Cutting the anion of 9,10-diphenylanthracene into fragments: lower bounds in the Hubbard model

The neutral parent is C₂₆H₁₈, with the SMILES c1ccc(-c2c3ccccc3c(-c3ccccc3)c3ccccc23)cc1. Its 26 carbons, numbered in that order, have one π orbital each, and the 30 bonds are 1–2–…–18, 19–20–21–22–23–24, 25–26, 1–26, 4–25, 5–24, 6–11, 12–19, 13–18 and 19–24. The Hamiltonian is H = −t Σ hᵢⱼ + U Σ nᵢ↑nᵢ↓, where hᵢⱼ = Σσ (c†ᵢσ cⱼσ + h.c.) hops along a bond. Here t = 1 and U = 2, so energies are in units of t.

We bound E₀, the lowest energy of this finite lattice model with 27 π electrons, using interacting pieces of at most six atoms.

Bounds are rounded outwards (lower ones down, upper ones up), unless marked “about”. Gaps and percentages come from the printed numbers.

From above, the best determinant found gives −21.883 and a matrix-product state of bond dimension 300 gives E₀ ≤ −23.470, with a hopping energy of −34.2. For a lower bound, put xᵢ = nᵢ − 1 and qᵢ = xᵢ²/2. Since Σxᵢ = 1, the on-site terms equal 2Σqᵢ + 1, and any multiple μ(Σxᵢ − 1) can be subtracted. If H is cut into pieces, E₀ is at least the sum of their lowest eigenvalues, each taken over all electron numbers N and spins S (Anderson's bound).

Start with the stars (an atom and its neighbours). Each term is shared equally among those of the 26 pieces that contain it. Here μ = 0.6, which leaves a constant of 1.6. Like pieces share a row.

piece | how many | N, S | energy ≥
−0.5(h₁₂ + h₂₃) + (2/3)(q₁ + q₂ + q₃) − 0.2(x₁ + x₂ + x₃) | 10 | 4, 0 | −1.079
−0.5(h₂₃ + h₃₄) + (2/3)(q₂ + q₃) + 0.5q₄ − 0.2(x₂ + x₃) − 0.15x₄ | 8 | 4, 0 | −1.100
−0.5(h₃₄ + h₄₅ + h₄,₂₅) + (2/3)(q₃ + q₂₅) + 0.5(q₄ + q₅) − 0.2(x₃ + x₂₅) − 0.15(x₄ + x₅) | 2 | 4, 1 | −1.389
−0.5(h₄₅ + h₅₆ + h₅,₂₄) + 0.5(q₄ + q₅ + q₆ + q₂₄) − 0.15(x₄ + x₅ + x₆ + x₂₄) | 2 | 4, 1 | −1.425
−0.5(h₅₆ + h₆₇ + h₆,₁₁) + 0.5(q₅ + q₆ + q₁₁) + (2/3)q₇ − 0.15(x₅ + x₆ + x₁₁) − 0.2x₇ | 4 | 4, 1 | −1.407

So E₀ ≥ 1.6 − 10×1.079 − 8×1.100 − 2×1.389 − 2×1.425 − 4×1.407 = −29.246. The pieces' ground states disagree: ⟨h₆₇⟩ is 1.09 in {5, 6, 7, 11} but 1.38 in {6, 7, 8} (the symmetry-averaged trial state has 1.11), and ⟨q₇⟩ is 0.104 in {5, 6, 7, 11} but 0.262 in {7, 8, 9} (the trial state has 0.183). Moving a little of a term to the piece where it contributes the higher energy raises the sum.

The next table tunes the shares, then adds a free-electron piece that spans the whole graph (its minimum is −Σ|one-electron levels|), and then lets overlapping pieces trade terms Sᵢ·Sⱼ, xᵢxⱼ and longer hops that cancel in the sum. Each entry has its own tuned μ. A linking piece is a bond that those rings miss, with its neighbours if that makes at most six.

pieces | how many | atoms in each | equal | tuned | free piece | trades | gap/hopping energy | seconds
bonds | 30 | 2 | −45.47 | −45.30 | −31.15 | −31.15 | 22% | 2.0
stars | 26 | 3–4 | −28.85 | −27.16 | −26.90 | −26.51 | 8.9% | 3.5
connected triples | 42 | 3 | −31.58 | −30.34 | −27.77 | −27.39 | 11% | 4.2
hexagons with linking pieces | 7 | 6 | −26.78 | −25.78 | −25.25 | −24.91 | 4.2% | 24
connected sets of four | 70 | 4 | −32.16 | −26.63 | −26.39 | −25.34 | 5.5% | 23
bonds with all their neighbours | 30 | 4–6 | −29.13 | −26.47 | −26.21 | −24.74 | 3.7% | 39

For the bonds with all their neighbours, the three steps remove 47%, 5% and 26% of the equal shares' gap. Without the free piece, the tuned bonds do worse than simply dropping U, which gives about −35.86.

Here is a whole certificate on the hexagons with linking pieces, with the shares from the column “free piece” rounded. Here μ = 0.75, which leaves a constant of 1.75. One piece is left with no terms. Copies are images under the symmetries of H. A piece's slack is its mean in the symmetry-averaged trial state less its bound.

piece | copies | N, S | energy ≥ | slack
−(h₁₂ + h₁,₂₆) − 0.95(h₂₃ + h₂₅,₂₆) − 0.6(h₃₄ + h₄,₂₅) + 2(q₁ + q₂ + q₃ + q₂₅ + q₂₆) + q₄ − 0.75(x₁ + x₂ + x₃ + x₂₅ + x₂₆) − 0.6x₄ | 2 | 6, 0 | −4.471 | 0.102
−0.2(h₃₄ + h₄,₂₅) − 0.5h₄₅ − 0.35(h₅₆ + h₅,₂₄) + q₄ + 2q₅ + 0.3(q₆ + q₂₄) − 0.1x₄ − 0.5x₅ − 0.05(x₆ + x₂₄) | 2 | tie, 5 to 7 electrons | −1.178 | 0.268
−0.6(h₆₇ + h₁₀,₁₁) − 0.4h₆,₁₁ − 0.9(h₇₈ + h₉,₁₀) − 0.95h₈₉ + 1.7(q₆ + q₁₁) + 2(q₇ + q₈ + q₉ + q₁₀) − 0.6(x₆ + x₁₁) − 0.7(x₇ + x₈ + x₉ + x₁₀) | 2 | 7, 1/2 | −3.498 | 0.285
−0.05(h₂₃ + h₈₉ + h₁₄,₁₅ + h₁₇,₁₈ + h₂₁,₂₂ + h₂₅,₂₆) − 0.2(h₃₄ + h₄,₂₅ + h₁₃,₁₄ + h₁₃,₁₈) − 0.5(h₄₅ + h₁₂,₁₃) − 0.65(h₅₆ + h₅,₂₄ + h₁₁,₁₂ + h₁₂,₁₉) − 0.4(h₆₇ + h₁₀,₁₁ + h₁₉,₂₀ + h₂₃,₂₄) − 0.6(h₆,₁₁ + h₁₉,₂₄) − 0.1(h₇₈ + h₉,₁₀ + h₂₀,₂₁ + h₂₂,₂₃) − 0.05(x₄ + x₇ + x₈ + x₉ + x₁₀ + x₁₃ + x₂₀ + x₂₁ + x₂₂ + x₂₃) − 0.25(x₅ + x₁₂) − 0.1(x₆ + x₁₁ + x₁₉ + x₂₄) | 1 | free | −8.763 | 0.525

So E₀ ≥ 1.75 − 2×4.471 − 2×1.178 − 2×3.498 − 8.763 = −25.307. The slacks of all copies add up to 1.835, which is this certificate's gap up to rounding, and 31% of that lies in the piece on {6, 7, 8, 9, 10, 11} and its image. The best entry in the table of all the cuts gives −24.74 ≤ E₀ ≤ −23.470.